Charge transfer with four strictly correlated electrons on 9 sites of a face-centred cubic lattice

A finite lattice model has four electrons, at most one per site. With coordinates in units of 1/√2, the sites are A (0,1,0), B (1,1,1), C (0,2,1), D (2,2,1), E (1,0,2), F (0,1,2), G (2,1,2), H (1,2,2), J (1,1,3). The softened Coulomb pair energy 120/(r + 2) is rounded to w = 40, 35, 32, 30, 28 at squared distances r² = 1, 2, 3, 4, 5. For 0 ≤ x ≤ 0.9 the mean occupations are ρ = A x, B x, C 0.2, D 1 − x, E 0.7, F 0.95 − x, G 0.05 + x, H 0.2, J 0.9 − x. A plan is a mixture of configurations (lists of occupied sites) with these means, and V(x) is the least mean repulsion of any plan.

The pair energies are
   B  C  D  E  F  G  H  J
A 40 40 32 32 35 30 32 28
B    40 40 40 40 40 40 35
C       35 32 40 32 40 32
D          32 32 40 40 32
E             40 40 35 40
F                35 40 40
G                   40 40
H                      40

Lower bounds. For a potential u on the sites, let c be the least of repulsion minus summed u over the 126 configurations. Averaging over a plan gives V(x) ≥ c + Σ u_i ρ_i(x), a line of slope u_A + u_B + u_G − u_D − u_F − u_J. Each u below is optimal at the stated x, and a configuration that attains c is in brackets.
1. At x = 0, u = (0, 20, 12, 12, 17, 25, 20, 25, 22) has c = 199 − 59 = 140 (ADFJ) and Σuρ = 75.85 − 19x, so V ≥ 215.85 − 19x.
2. At x = 0.9, u = (7, 25, 9, 9, 9, 7, 15, 9, 0) has c = 222 − 56 = 166 (ABCG) and Σuρ = 26.3 + 31x, so V ≥ 192.3 + 31x.
3. Lines 1 and 2 cross at x ≈ 0.47, where u = (0, 21.5, 7, 7, 15, 16.5, 16.5, 13.5, 10) has c = 196 − 32 = 164 (ADEJ) and Σuρ = 47.1 + 4.5x, so V ≥ 211.1 + 4.5x.
4. Lines 1 and 3 cross at x ≈ 0.20, where u = (0, 21, 7, 7, 18, 20, 17, 17, 14) has c = 196 − 39 = 157 (ADEJ) and Σuρ = 56.85 − 3x, so V ≥ 213.85 − 3x.
5. Lines 2 and 3 cross at x ≈ 0.71, where u = (0, 21, 2, 5, 10, 8, 11, 8, 1) has c = 216 − 36 = 180 (ABDE) and Σuρ = 23.05 + 18x, so V ≥ 203.05 + 18x.
6. Lines 1 and 4 cross at x ≈ 0.13, where u = (0, 20, 11, 11, 17, 24, 20, 20, 17) has c = 199 − 52 = 147 (ADFJ) and Σuρ = 68.2 − 12x, so V ≥ 215.2 − 12x.
7. Lines 3 and 4 cross at x ≈ 0.37, where u = (0, 23, 7, 7, 20, 20, 18, 17, 15) has c = 196 − 42 = 154 (ADEJ) and Σuρ = 59.2 − x, so V ≥ 213.2 − x.
8. Lines 3 and 5 cross at x ≈ 0.60, where u = (0, 21, 6, 5, 13, 15, 14, 12, 8) has c = 220 − 50 = 170 (ABFG) and Σuρ = 39.85 + 7x, so V ≥ 209.85 + 7x.
9. Lines 2 and 5 cross at x ≈ 0.83, where u = (4, 22, 6, 6, 9, 7, 12, 9, 0) has c = 216 − 41 = 175 (ABDE) and Σuρ = 22.55 + 25x, so V ≥ 197.55 + 25x.
10. Lines 1 and 6 cross at x ≈ 0.09, where u = (0, 20, 11, 11, 17, 24, 20, 25, 22) has c = 199 − 57 = 142 (ADFJ) and Σuρ = 73.7 − 17x, so V ≥ 215.7 − 17x.
11. Lines 4 and 7 cross at x ≈ 0.33, where u = (0, 22, 7, 7, 19, 20, 17, 17, 14) has c = 196 − 40 = 156 (ADEJ) and Σuρ = 57.55 − 2x, so V ≥ 213.55 − 2x.
12. Lines 3 and 7 cross at x ≈ 0.38, where u = (0, 23, 7, 7, 18, 18, 18, 15, 13) has c = 196 − 38 = 158 (ADEJ) and Σuρ = 53.7 + 3x, so V ≥ 211.7 + 3x.
13. Lines 5 and 8 cross at x ≈ 0.62, where u = (0, 21, 6, 5, 10, 12, 11, 12, 5) has c = 207 − 31 = 176 (ABDJ) and Σuρ = 32.05 + 10x, so V ≥ 208.05 + 10x.
14. Lines 5 and 9 cross at x ≈ 0.79, where u = (0, 23, 2, 7, 10, 8, 13, 10, 1) has c = 216 − 40 = 176 (ABDE) and Σuρ = 25.55 + 20x, so V ≥ 201.55 + 20x.

Upper bounds. At both ends, and wherever the highest line changes, a plan attains it:
x = 0: 0.55 DEFJ + 0.15 CDFJ + 0.1 DEFH + 0.1 DFHJ + 0.05 CDEJ + 0.05 DFGJ costs 0.55·216 + 0.15·211 + 0.1·219 + 0.1·224 + 0.05·203 + 0.05·219 = 215.85.
Lines 1 and 10, x = 0.15/2 = 0.075: 0.4 DEFJ + 0.175 DEFH + 0.125 CDEJ + 0.075 ADFJ + 0.075 BDFJ + 0.075 CFGJ + 0.05 DFGJ + 0.025 DFHJ costs 0.4·216 + 0.175·219 + 0.125·203 + 0.075·199 + 0.075·219 + 0.075·219 + 0.05·219 + 0.025·224 = 214.425.
Lines 10 and 6, x = 0.5/5 = 0.1: 0.35 DEFJ + 0.2 DEFH + 0.15 CDEJ + 0.1 BDFJ + 0.05 ADFJ + 0.05 AFGJ + 0.05 CFGJ + 0.05 DFGJ costs 0.35·216 + 0.2·219 + 0.15·203 + 0.1·219 + 0.05·199 + 0.05·208 + 0.05·219 + 0.05·219 = 214.
Lines 6 and 4, x = 1.35/9 = 0.15: 0.25 DEFJ + 0.2 CDEJ + 0.2 DEFH + 0.15 AFGJ + 0.15 BDFJ + 0.05 DEFG costs 0.25·216 + 0.2·203 + 0.2·219 + 0.15·208 + 0.15·219 + 0.05·219 = 213.4.
Lines 4 and 11, x = 0.3: 0.3 BDFJ + 0.2 CDEJ + 0.15 AEFG + 0.15 AEGH + 0.1 DEFJ + 0.05 DEFG + 0.05 DEFH costs 0.3·219 + 0.2·203 + 0.15·212 + 0.15·209 + 0.1·216 + 0.05·219 + 0.05·219 = 212.95.
Lines 11 and 7, x = 0.35: 0.3 BDFJ + 0.2 AEGH + 0.2 CDEJ + 0.15 AEFG + 0.05 BDEF + 0.05 DEFG + 0.05 DEFJ costs 0.3·219 + 0.2·209 + 0.2·203 + 0.15·212 + 0.05·224 + 0.05·219 + 0.05·216 = 212.85.
Lines 7 and 12, x = 1.5/4 = 0.375: 0.275 BDFJ + 0.2 AEGH + 0.2 CDEJ + 0.15 AEFG + 0.075 BDEF + 0.05 DEFG + 0.025 ADEJ + 0.025 BFGJ costs 0.275·219 + 0.2·209 + 0.2·203 + 0.15·212 + 0.075·224 + 0.05·219 + 0.025·196 + 0.025·230 = 212.825.
Lines 12 and 3, x = 0.6/1.5 = 0.4: 0.3 BDFJ + 0.2 AEGH + 0.15 AEFG + 0.15 CDEJ + 0.05 ADEJ + 0.05 BCEG + 0.05 BDEF + 0.05 DEFG costs 0.3·219 + 0.2·209 + 0.15·212 + 0.15·203 + 0.05·196 + 0.05·224 + 0.05·224 + 0.05·219 = 212.9.
Lines 3 and 8, x = 1.25/2.5 = 0.5: 0.25 BDFJ + 0.2 AEGH + 0.2 BCEG + 0.15 ADEJ + 0.1 AEFG + 0.05 ADFG + 0.05 BDEF costs 0.25·219 + 0.2·209 + 0.2·224 + 0.15·196 + 0.1·212 + 0.05·204 + 0.05·224 = 213.35.
Lines 8 and 13, x = 1.8/3 = 0.6: 0.2 AEGH + 0.2 BCEG + 0.15 ADEJ + 0.15 BDEF + 0.1 ABFG + 0.1 ABGJ + 0.05 ADFG + 0.05 BDFJ costs 0.2·209 + 0.2·224 + 0.15·196 + 0.15·224 + 0.1·220 + 0.1·213 + 0.05·204 + 0.05·219 = 214.05.
Lines 13 and 5, x = 5/8 = 0.625: 0.2 AEGH + 0.2 BCEG + 0.175 BDEF + 0.125 ABGJ + 0.125 ADEJ + 0.1 ABFG + 0.05 ADFG + 0.025 ABDJ costs 0.2·209 + 0.2·224 + 0.175·224 + 0.125·213 + 0.125·196 + 0.1·220 + 0.05·204 + 0.025·207 = 214.3.
Lines 5 and 14, x = 1.5/2 = 0.75: 0.2 ADEG + 0.2 BCEG + 0.15 ABEH + 0.15 ABFG + 0.15 ABGJ + 0.05 ABEG + 0.05 AEGH + 0.05 BDEF costs 0.2·206 + 0.2·224 + 0.15·219 + 0.15·220 + 0.15·213 + 0.05·222 + 0.05·209 + 0.05·224 = 216.55.
Lines 14 and 9, x = 4/5 = 0.8: 0.2 ADEG + 0.2 BCEG + 0.15 ABEG + 0.15 ABEH + 0.15 ABFG + 0.1 ABGJ + 0.05 ABGH costs 0.2·206 + 0.2·224 + 0.15·222 + 0.15·219 + 0.15·220 + 0.1·213 + 0.05·222 = 217.55.
Lines 9 and 2, x = 5.25/6 = 0.875: 0.375 ABEG + 0.2 ABGH + 0.125 BCEG + 0.075 ABDE + 0.075 ABFG + 0.075 ACEG + 0.05 ADEG + 0.025 ABGJ costs 0.375·222 + 0.2·222 + 0.125·224 + 0.075·216 + 0.075·220 + 0.075·206 + 0.05·206 + 0.025·213 = 219.425.
x = 0.9: 0.45 ABEG + 0.2 ABGH + 0.1 ACEG + 0.1 BCEG + 0.05 ABDE + 0.05 ABDG + 0.05 ABFG costs 0.45·222 + 0.2·222 + 0.1·206 + 0.1·224 + 0.05·216 + 0.05·222 + 0.05·220 = 220.2.
Mixing neighbouring plans attains it in between, so V is exact throughout. Its greatest sag below its end-to-end chord is 4.92, and relative to that the largest gap was 128% with 2 lines, 31% with 3 or 4, 5.9% with 5 to 8 and 1.5% with 9 to 13.

At a kink two potentials are optimal, so their difference stops a combination of counts n from fluctuating:
x | slope | in every optimal plan
0.075 | −19 → −17 | n(CDF) = 2
0.1 | −17 → −12 | n(HJ) = 1
0.15 | −12 → −3 | 5n(BE) + 4n(A) + n(GHJ) = 6, and also n(ABE) = 1
0.3 | −3 → −2 | n(BE) = 1
0.35 | −2 → −1 | n(BEGJ) = 2
0.375 | −1 → 3 | n(EFHJ) = 2
0.4 | 3 → 4.5 | n(ACD) − n(EJ) = 0
0.5 | 4.5 → 7 | 4n(A) + 3n(B) + 2n(C) + n(FH) − n(G) = 4, and also n(AB) = 1
0.6 | 7 → 10 | n(EFGJ) = 2
0.625 | 10 → 18 | n(CFHJ) = 1
0.75 | 18 → 20 | n(BDGH) = 2
0.8 | 20 → 25 | n(AC) = 1
0.875 | 25 → 31 | n(EFHJ) = 1
For any bias b between −12 and −3, V(x) − bx is least at x = 0.15.